Ground-state phase diagram of the Ising model on the star lattice

The infinite star lattice has sites (0,−5), (−5,0), (5,0), (3,1), (1,3), (0,5), repeated with periods (4,4) and (−4,8), with metric R² = x² + xy + y². Each site has a spin σ = ±1, and H = Σ J σᵢσⱼ, counting each pair once, with couplings labelled by symmetry class.

class | R² | example | pairs per site
1 | 3 | (5,0) to (3,1) | 1
2 | 4 | (3,1) to (1,3) | 1/2
4 | 25 | (5,0) to (0,5) | 1

Bound the ground-state energy per site, E₀, for all real J₁, J₂ and J₄.

With spatial averages C = ⟨σᵢσⱼ⟩, the energy per site is E = J₁C₁ + (1/2)J₂C₂ + J₄C₄. An inequality that holds in every state of a small cluster can be averaged over all the cluster's symmetry images. That makes it a linear constraint on these moments in any configuration, periodic or not. Below, a, b, c, … are the values on a cluster's sites, in order, and brackets give the classes of their pairs.

On the equilateral triangle a (4,−1), b (5,0), c (3,1) [all pairs in class 1], ⟨(a+b+c)²⟩ = 3 + 6C₁ ≥ 1, as the sum is odd, so L₁ = 1 + 3C₁ ≥ 0.
On the 4-site cluster a (5,0), b (3,1), c (1,3), d (0,5) [ab, cd in class 1; bc in 2; da in 4], one of a = b, b = c, c = d, d ≠ a must fail. Their failure rates obey 2(1 − C₁)/2 + (1 − C₂)/2 + (1 + C₄)/2 ≥ 1, or L₂ = 2 − 2C₁ − C₂ + C₄ ≥ 0.
On a (1,3), b (0,5), c (5,0), d (3,1) [ab, cd in 1; da in 2; bc in 4], one of a = b, b = c, c = d, d ≠ a must fail. Their failure rates obey 2(1 − C₁)/2 + (1 − C₄)/2 + (1 + C₂)/2 ≥ 1, or L₃ = 2 − 2C₁ + C₂ − C₄ ≥ 0.
On a (3,1), b (1,3), c (−4,3), d (−4,1), e (1,−4), f (3,−4) [ab, cd, ef in 2; bc, de, fa in 4], one of a = b, b ≠ c, c = d, d ≠ e, e = f, f ≠ a must fail. Their failure rates obey 3(1 − C₂)/2 + 3(1 + C₄)/2 ≥ 1, or L₄ = 4 − 3C₂ + 3C₄ ≥ 0.
On a (3,1), b (3,−4), c (1,−4), d (−4,1), e (−4,3), f (1,3) [bc, de, fa in 2; ab, cd, ef in 4], one of a = b, b ≠ c, c = d, d ≠ e, e = f, f ≠ a must fail. Their failure rates obey 3(1 − C₄)/2 + 3(1 + C₂)/2 ≥ 1, or L₅ = 4 + 3C₂ − 3C₄ ≥ 0.

These, with the obvious 1 + C₂ ≥ 0, 1 − C₂ ≥ 0, 1 + C₄ ≥ 0 and 1 − C₄ ≥ 0, enclose a polytope with 12 vertices. As E is linear, its least value at a vertex bounds E₀ from below.

vertex | k with Lₖ = 0 | C₁ | C₂ | C₄ | E
I | 2, 3 | 1 | 1 | 1 | (2J₁ + J₂ + 2J₄)/2
II | 2, 3 | 1 | −1 | −1 | (2J₁ − J₂ − 2J₄)/2
III | 1, 4 | −1/3 | 1 | −1/3 | (3J₂ − 2J₁ − 2J₄)/6
IV | 1, 5 | −1/3 | −1 | 1/3 | (2J₄ − 2J₁ − 3J₂)/6
V | 2, 4 | 1/3 | 1 | −1/3 | (2J₁ + 3J₂ − 2J₄)/6
VI | 3, 5 | 1/3 | −1 | 1/3 | (2J₁ − 3J₂ + 2J₄)/6
VII | 1, 4 | −1/3 | 1/3 | −1 | (J₂ − 2J₁ − 6J₄)/6
VIII | 1, 5 | −1/3 | −1/3 | 1 | (6J₄ − 2J₁ − J₂)/6
IX | 1 | −1/3 | 1 | 1 | (3J₂ + 6J₄ − 2J₁)/6
X | 1 | −1/3 | −1 | −1 | (−2J₁ − 3J₂ − 6J₄)/6
XI | 2, 4 | 1/3 | 1/3 | −1 | (2J₁ + J₂ − 6J₄)/6
XII | 3, 5 | 1/3 | −1/3 | 1 | (2J₁ − J₂ + 6J₄)/6

Periodic structures realize these:
I: σ = +1 everywhere.
II: σ = −1 only where x − y ≡ 1 mod 3 (6-site cell).
III: σ = +1 only where y ≡ 0 mod 2 (6-site cell).
IV: σ = −1 only where x − y ≡ 1, 2 mod 6 (6-site cell).
V: σ = −1 only where 3x − y ≡ 0, 5, 7 mod 8 (12-site cell).
VI: σ = −1 only where x − y ≡ 1, 6, 7 mod 8 (12-site cell).
VII: σ = −1 only where x − y ≡ 1, 2, 3 mod 8 (12-site cell).
VIII: σ = −1 only where x + y ≡ 0, 3, 5 mod 8 (12-site cell).
IX: σ = −1 only where x ≡ 0, 5, 7 mod 12 (18-site cell).
X: σ = −1 only at (3,−4), (−1,−3), (4,−1), (7,0), (−4,1), (1,3), (−3,4), (0,5), (5,7), with periods (12,0), (0,12) (18-site cell).
XI: σ = −1 only where x − y ≡ 2, 5, 17, 19, 31, 34, 38, 46 mod 48 (24-site cell).
XII: σ = −1 only where x − y ≡ 2, 5, 7, 10, 17, 22, 38, 43 mod 48 (24-site cell).

As all 12 are realized, the bound is always exact. A realized vertex is a ground state wherever no adjacent vertex (in brackets) is lower, for example:
VI: J₁ ≥ 2J₄ (II), J₁ ≤ 0 (IV), J₂ + 2J₄ ≥ 0 (XII).
VII: J₂ + 2J₄ ≥ 0 (III), J₂ ≤ 0 (X), J₁ ≥ 0 (XI).
VIII: J₂ + 2J₄ ≤ 0 (IV), J₂ ≥ 0 (IX), J₁ ≥ 0 (XII).
IX: J₁ ≥ 0 (I), J₄ ≤ 0 (III), J₂ ≤ 0 (VIII).
X: J₁ ≥ 0 (II), J₄ ≥ 0 (IV), J₂ ≥ 0 (VII).
XI: J₁ ≥ J₂ (II), J₂ + 2J₄ ≥ 0 (V), J₁ ≤ 0 (VII).
XII: J₁ + J₂ ≥ 0 (I), J₂ + 2J₄ ≤ 0 (VI), J₁ ≤ 0 (VIII).

The last table starts from the box in which each moment has its own range, and admits the Lₖ by cluster size. It counts the region's vertices and those that a structure realizes. The searches whose results were kept took 0.3 s.

inequalities | vertices | realized | relative volume
none | 8 | 2 | 2.13
up to 3 sites | 8 | 4 | 1.42
up to 4 sites | 8 | 4 | 1.07
up to 6 sites | 12 | 12 | 1.00